Bazley against Temple for masses 1, 1 and 10 and charges −3/4, −1 and 20

In the 3D continuum (ħ = 1), three particles with masses 1, 1 and 10 and charges −3/4, −1 and 20 have
H = p₁²/2 + p₂²/2 + p₃²/20 + 3/(4r₁₂) − 15/r₁₃ − 20/r₂₃.
E is the bottom of the spectrum at zero total momentum, with no exchange symmetry imposed.

Final and intermediate bounds are rounded outwards (lower ones down, upper ones up), with the masses around a fixed centre rounded up. Gaps come from the printed bounds.

1. Bazley's projection. Since p₃² = (p₁ + p₂)² = −p₁²/3 + p₂²/4 + (3/4)((4/3)p₁ + p₂)², the kinetic energy is at least that of masses 1.04 and 0.976 around a fixed centre. Without 3/(4r₁₂) the ground state is exp(−15.6r₁₃ − 19.52r₂₃), at −117 − 195.2 = −312.2, and the next level is 351/4 higher. That alone gives E ≥ −312.2. The bare ground state has ⟨r₁₂⟩ = 3/31.2 + 3/39.04 − (3·15.6² + 7·15.6·19.52 + 3·19.52²)/(2·35.12³) ≤ 0.1268, so by Cauchy–Schwarz 3/(4r₁₂) is at least (3/4)/0.1268 times its projector. That lifts this one state and leaves the next level where it is.
E ≥ −312.2 + min((3/4)/0.1268, 351/4) ≥ −306.286. It also shows that H's second level is at least −224.45.

2. Unscreened exponents. For ψ = exp(−13.6r₁₃ − 18.2r₂₃),
Hψ/ψ = −283.91 − 0.04/r₁₃ + 0.02/r₂₃ + 3/(4r₁₂) − 24.752·cos θ, with θ the angle at 3.
1/r₁₃ has mean and standard deviation 13.6, and 1/r₂₃ has 18.2; cos θ has mean 0 and variance 1/3. These are independent. Particle 2's cloud has the potential 1/r − (18.2 + 1/r)e^(−36.4r), and ⟨1/r₁₂²⟩ = ∫k dk/((1 + k²/739.84)(1 + k²/1324.96))².
⟨1/r₁₂⟩ = 13.6·18.2·(13.6² + 3·13.6·18.2 + 18.2²)/31.8³ ≈ 9.688842
⟨1/r₁₂²⟩ = 2·247.52²·516.2/146.28² − 8·247.52⁴·ln(18.2/13.6)/146.28³ ≈ 160.8823, so Var(1/r₁₂) ≈ 67.009
⟨1/(r₁₂r₁₃)⟩ = 13.6²·18.2·50/31.8² ≈ 166.4428, so their covariance is about 34.675
⟨1/(r₁₂r₂₃)⟩ = 18.2²·13.6·45.4/31.8² ≈ 202.2476, so their covariance is about 25.911
⟨cos θ/r₁₂⟩ = 247.52²/31.8³ ≈ 1.9052
H's mean is −283.91 − 0.04·13.6 + 0.02·18.2 + (3/4)·9.688842, between −276.824 and −276.823, so E ≤ −276.823. Its variance, about (0.04·13.6)² + (0.02·18.2)² + 24.752²/3 + (9/16)·67.009 − 0.06·34.675 + 0.03·25.911 − 37.128·1.9052, is at most 170.4.
Temple's inequality, mean − variance/(second level − mean), gives E ≥ −276.824 − 170.4/(276.823 − 224.45) ≥ −280.078.

3. Retuned exponents, aimed at Temple's bound. For ψ = exp(−13.5r₁₃ − 18.1r₂₃),
Hψ/ψ = −280.423 − 0.15/r₁₃ − 0.09/r₂₃ + 3/(4r₁₂) − 24.435·cos θ.
1/r₁₃ has mean and standard deviation 13.5, and 1/r₂₃ has 18.1.
⟨1/r₁₂⟩ = 13.5·18.1·(13.5² + 3·13.5·18.1 + 18.1²)/31.6³ ≈ 9.6247793
⟨1/r₁₂²⟩ = 2·244.35²·509.86/145.36² − 8·244.35⁴·ln(18.1/13.5)/145.36³ ≈ 158.77025, so Var(1/r₁₂) ≈ 66.134
⟨1/(r₁₂r₁₃)⟩ = 13.5²·18.1·49.7/31.6² ≈ 164.18306, so their covariance is about 34.249
⟨1/(r₁₂r₂₃)⟩ = 18.1²·13.5·45.1/31.6² ≈ 199.75299, so their covariance is about 25.544
⟨cos θ/r₁₂⟩ = 244.35²/31.6³ ≈ 1.8922
H's mean is −280.423 − 0.15·13.5 − 0.09·18.1 + (3/4)·9.6247793, between −276.859 and −276.858, so E ≤ −276.858. Its variance, about (0.15·13.5)² + (0.09·18.1)² + 24.435²/3 + (9/16)·66.134 − 0.225·34.249 − 0.135·25.544 − 36.6525·1.8922, is at most 162.5.
Temple's inequality gives E ≥ −276.859 − 162.5/(276.858 − 224.45) ≥ −279.960.

Result: −279.960 ≤ E ≤ −276.858. Relative to the trial state's total binding, 276.858, the gaps are 12.8% (no repulsion), 10.6% (Bazley), 1.2% (Temple, unscreened exponents) and 1.1% (Temple, retuned exponents). A large basis gives −277.199 (uncertified), 2.761 above the lower bound and 0.341 below the upper. By Eckart's inequality, the ground state's weight in exp(−13.5r₁₃ − 18.1r₂₃) is at least (276.858 − 224.45)/(279.960 − 224.45) ≥ 0.944.

Second case. Three particles with masses 1, 1 and 10 and charges −3/2, −1 and 20 have
H = p₁²/2 + p₂²/2 + p₃²/20 + 3/(2r₁₂) − 30/r₁₃ − 20/r₂₃.

1. Bazley's projection. Since p₃² = (p₁ + p₂)² = p₁²/3 − p₂²/2 + (3/2)((2/3)p₁ + p₂)², the kinetic energy is at least that of masses 0.968 and 1.06 around a fixed centre. Without 3/(2r₁₂) the ground state is exp(−29.04r₁₃ − 21.2r₂₃), at −435.6 − 212 = −647.6, and the next level is 159 higher. That alone gives E ≥ −647.6. The bare ground state has ⟨r₁₂⟩ = 3/58.08 + 3/42.4 − (3·29.04² + 7·29.04·21.2 + 3·21.2²)/(2·50.24³) ≤ 0.09013, so by Cauchy–Schwarz 3/(2r₁₂) is at least (3/2)/0.09013 times its projector.
E ≥ −647.6 + min((3/2)/0.09013, 159) ≥ −630.96. It also shows that H's second level is at least −488.6.

2. Unscreened exponents. For ψ = exp(−27.3r₁₃ − 18.2r₂₃),
Hψ/ψ = −592.0915 + 0.03/r₁₃ + 0.02/r₂₃ + 3/(2r₁₂) − 49.686·cos θ, with θ the angle at 3.
1/r₁₃ has mean and standard deviation 27.3, and 1/r₂₃ has 18.2; cos θ has mean 0 and variance 1/3. These are independent. Particle 2's cloud has the potential 1/r − (18.2 + 1/r)e^(−36.4r), and ⟨1/r₁₂²⟩ = ∫k dk/((1 + k²/2981.16)(1 + k²/1324.96))².
⟨1/r₁₂⟩ = 27.3·18.2·(27.3² + 3·27.3·18.2 + 18.2²)/45.5³ = 13.5408
⟨1/r₁₂²⟩ = 2·496.86²·1076.53/414.05² − 8·496.86⁴·ln(27.3/18.2)/414.05³ ≈ 315.4317, so Var(1/r₁₂) ≈ 132.08
⟨1/(r₁₂r₁₃)⟩ = 27.3²·18.2·63.7/45.5² = 417.3624, so their covariance is about 47.699
⟨1/(r₁₂r₂₃)⟩ = 18.2²·27.3·72.8/45.5² = 317.9904, so their covariance is about 71.548
⟨cos θ/r₁₂⟩ = 496.86²/45.5³ = 2.6208
H's mean is −592.0915 + 0.03·27.3 + 0.02·18.2 + (3/2)·13.5408, between −570.60 and −570.59, so E ≤ −570.59. Its variance, about (0.03·27.3)² + (0.02·18.2)² + 49.686²/3 + (9/4)·132.08 + 0.09·47.699 + 0.06·71.548 − 149.058·2.6208, is at most 738.9.
Temple's inequality, mean − variance/(second level − mean), gives E ≥ −570.60 − 738.9/(570.59 − 488.6) ≥ −579.62.

3. Retuned exponents, aimed at Temple's bound. For ψ = exp(−27.2r₁₃ − 17.8r₂₃),
Hψ/ψ = −581.174 − 0.08/r₁₃ − 0.42/r₂₃ + 3/(2r₁₂) − 48.416·cos θ.
1/r₁₃ has mean and standard deviation 27.2, and 1/r₂₃ has 17.8.
⟨1/r₁₂⟩ = 27.2·17.8·(27.2² + 3·27.2·17.8 + 17.8²)/45³ ≈ 13.3315
⟨1/r₁₂²⟩ = 2·484.16²·1056.68/423² − 8·484.16⁴·ln(27.2/17.8)/423³ ≈ 305.978, so Var(1/r₁₂) ≈ 128.25
⟨1/(r₁₂r₁₃)⟩ = 27.2²·17.8·62.8/45² ≈ 408.406, so their covariance is about 45.789
⟨1/(r₁₂r₂₃)⟩ = 17.8²·27.2·72.2/45² ≈ 307.271, so their covariance is about 69.970
⟨cos θ/r₁₂⟩ = 484.16²/45³ ≈ 2.5724
H's mean is −581.174 − 0.08·27.2 − 0.42·17.8 + (3/2)·13.3315, between −570.83 and −570.82, so E ≤ −570.82. Its variance, about (0.08·27.2)² + (0.42·17.8)² + 48.416²/3 + (9/4)·128.25 − 0.24·45.789 − 1.26·69.970 − 145.248·2.5724, is at most 657.8.
Temple's inequality gives E ≥ −570.83 − 657.8/(570.82 − 488.6) ≥ −578.84.

Result: −578.84 ≤ E ≤ −570.82. Relative to the trial state's total binding, 570.82, the gaps are 13.5% (no repulsion), 10.5% (Bazley), 1.5% (Temple, unscreened exponents) and 1.4% (Temple, retuned exponents). A large basis gives −571.46 (uncertified). By Eckart's inequality, the ground state's weight in exp(−27.2r₁₃ − 17.8r₂₃) is at least (570.82 − 488.6)/(578.84 − 488.6) ≥ 0.911.